A moment hierarchy for spins 1/2 on a polyhedron of 16 pentagons and 2 hexagons

All 30 sites have spin s = 1/2. H = Σ J Sᵢ·Sⱼ over 46 bonds:
J = 1 on the path 1–2–…–30, 1–5, 1–9, 2–11, 3–13, 4–15, 6–16, 7–25, 8–30, 10–20, 10–29, 12–19, 14–18, 16–24, 17–22, 21–28, 23–27, 26–30
It has 1.1×10⁹ states and 8 site symmetries. Enclose its ground-state energy E₀.

Bounds are rounded outwards (lower ones down, upper ones up). Gaps and percentages come from the printed bounds.

Luttinger–Tisza. As a matrix, J + diag(μ) ⪰ 0 for μ = 2.55 on {1,5,7,8,18,19,21,22}, 2.25 on {2,4,12,14,23,25,28,30}, 2.07 on {3,13,26,27}, 2.56 on {6,9,17,20}, 2.8 on {10,16} and 2.32 on {11,15,24,29}. Then H + ½Σ μSᵢ² is a sum of squares, and E₀ ≥ −½Σ μ s(s+1) = −½(8×2.55×0.75 + 8×2.25×0.75 + 4×2.07×0.75 + 4×2.56×0.75 + 2×2.8×0.75 + 4×2.32×0.75) ≥ −26.925. With s² instead, unentangled states have ⟨H⟩ ≥ −8.975.

Or split H into solvable pieces and their symmetry images, and add up the minima. S(A) sums the spins on the sites A:
  0.5 S₁₀·S(9,11,20,29) ≥ −0.5×(1/2)×(2 + 1) = −0.75; likewise S₁₆·S(6,15,17,24)
  0.5 S₁·S(2,5,9) ≥ −0.5×(1/2)×(3/2 + 1) = −0.625 [8 images]
  0.5 S₂·S(1,3,11) ≥ −0.5×(1/2)×(3/2 + 1) = −0.625 [8 images]
  0.5 S₃·S(2,4,13) ≥ −0.5×(1/2)×(3/2 + 1) = −0.625; likewise S₁₃·S(3,12,14), S₂₆·S(25,27,30) and S₂₇·S(23,26,28)
  0.5 S₆·S(5,7,16) ≥ −0.5×(1/2)×(3/2 + 1) = −0.625; likewise S₉·S(1,8,10), S₁₇·S(16,18,22) and S₂₀·S(10,19,21)
  0.5 S₁₁·S(2,10,12) ≥ −0.5×(1/2)×(3/2 + 1) = −0.625; likewise S₁₅·S(4,14,16), S₂₄·S(16,23,25) and S₂₉·S(10,28,30)
Pairs in several pieces get their full J: 2×0.5 = 1 on 1–2, 1–5, 1–9, 2–3, 2–11, 3–13, 6–16, 10–11 (and pairs equivalent by symmetry). So E₀ ≥ −2×0.75 − 8×0.625 − 8×0.625 − 4×0.625 − 4×0.625 − 4×0.625 = −19. Luttinger–Tisza's optimum would make 0.5 S₆·S(5,7,16) ≈ −0.96, below its minimum.

Singlets on 1–5, 2–11, 3–13, 4–15, 6–7, 8–9, 10–20, 12–19, 14–18, 16–24, 17–22, 21–28, 23–27, 25–26, 29–30 give E₀ ≤ −15×0.75 = −11.25.

Matrix-product states of spin 0 keeping 10, 30, 100 and 300 multiplets (15 s) certify E₀ ≤ −14.373, −14.664, −14.726 and −14.733. From below, minimize ⟨H⟩ over moments that obey ⟨O†O⟩ ≥ 0 for O in a growing span of operators, and two commutator conditions that any ground state meets. Quadratics are Sᵢ·Sⱼ, Sᵢ×Sⱼ and the symmetric traceless tensors SᵢᵃSⱼᵇ. Gaps are relative to the best trial energy, −14.733:
  the identity and the 30 spins, which is Luttinger–Tisza with the best μ (71 moments, <0.1 s): E₀ ≥ −26.869, gap 82%
  + quadratics on the 46 bonds (481 moments, 0.3 s): E₀ ≥ −16.908, gap 15%
  + ⟨[H, Sᵢ·Sⱼ×Sₖ]⟩ = 0 on connected sites, where it needs no new moments (481 moments, 0.3 s): no equation qualifies yet, so no gain
  + ⟨[O†, [H, O]]⟩ ≥ 0 on bonds (497 moments, 0.5 s): E₀ ≥ −16.406, gap 11%
So −0.5469 ≤ E₀/30 ≤ −0.4911. Entanglement gains at least −8.975 + 14.733 = 5.758, and the enclosure's width, 1.673, is 29% of that.

The quadratics gain 9.961 in reaching −16.908. That bound barely changes without Sᵢ·Sⱼ, falls to −19.545 (26% of the gain lost) without Sᵢ×Sⱼ and barely changes without the tensors.

Uncertified mean ⟨Sᵢ·Sⱼ⟩ in the last relaxation (trial state in brackets), for 62 of the 435 pairs:
  distance 1: −0.337 (−0.167) on 8 pairs like 1–2, −0.378 (−0.441) on 4 pairs like 1–5, −0.390 (−0.379) on 8 pairs like 1–9, −0.346 (−0.429) on 8 pairs like 2–3, −0.386 (−0.353) on 8 pairs like 2–11, −0.375 (−0.083) on 2 pairs like 3–13, −0.316 (−0.294) on 4 pairs like 6–16
  distance 2: 0.064 (0.028) on 8 pairs like 1–3
  distance 3: −0.198 (−0.179) on 4 pairs like 1–7
  distance 4: 0.129 (0.011) on 8 pairs like 1–14
The pieces' gap of 29% arises as the trial state's unrounded correlations give 0.5 S₁₀·S(9,11,20,29) ≈ −0.55 against −0.75, 0.5 S₁·S(2,5,9) ≈ −0.49 against −0.625, 0.5 S₂·S(1,3,11) ≈ −0.47 against −0.625, 0.5 S₃·S(2,4,13) ≈ −0.47 against −0.625, 0.5 S₆·S(5,7,16) ≈ −0.53 against −0.625 and 0.5 S₁₁·S(2,10,12) ≈ −0.48 against −0.625.

With ⟨H⟩ at most the trial energy, quadratics and commutators certify that in any ground state ⟨Sᵢ·Sⱼ⟩, averaged over the 2 pairs like 3–13, is in [−0.75, 0.235], which leaves its sign open. Likewise S(S+1) ≤ 40.9, so the total spin is at most 5.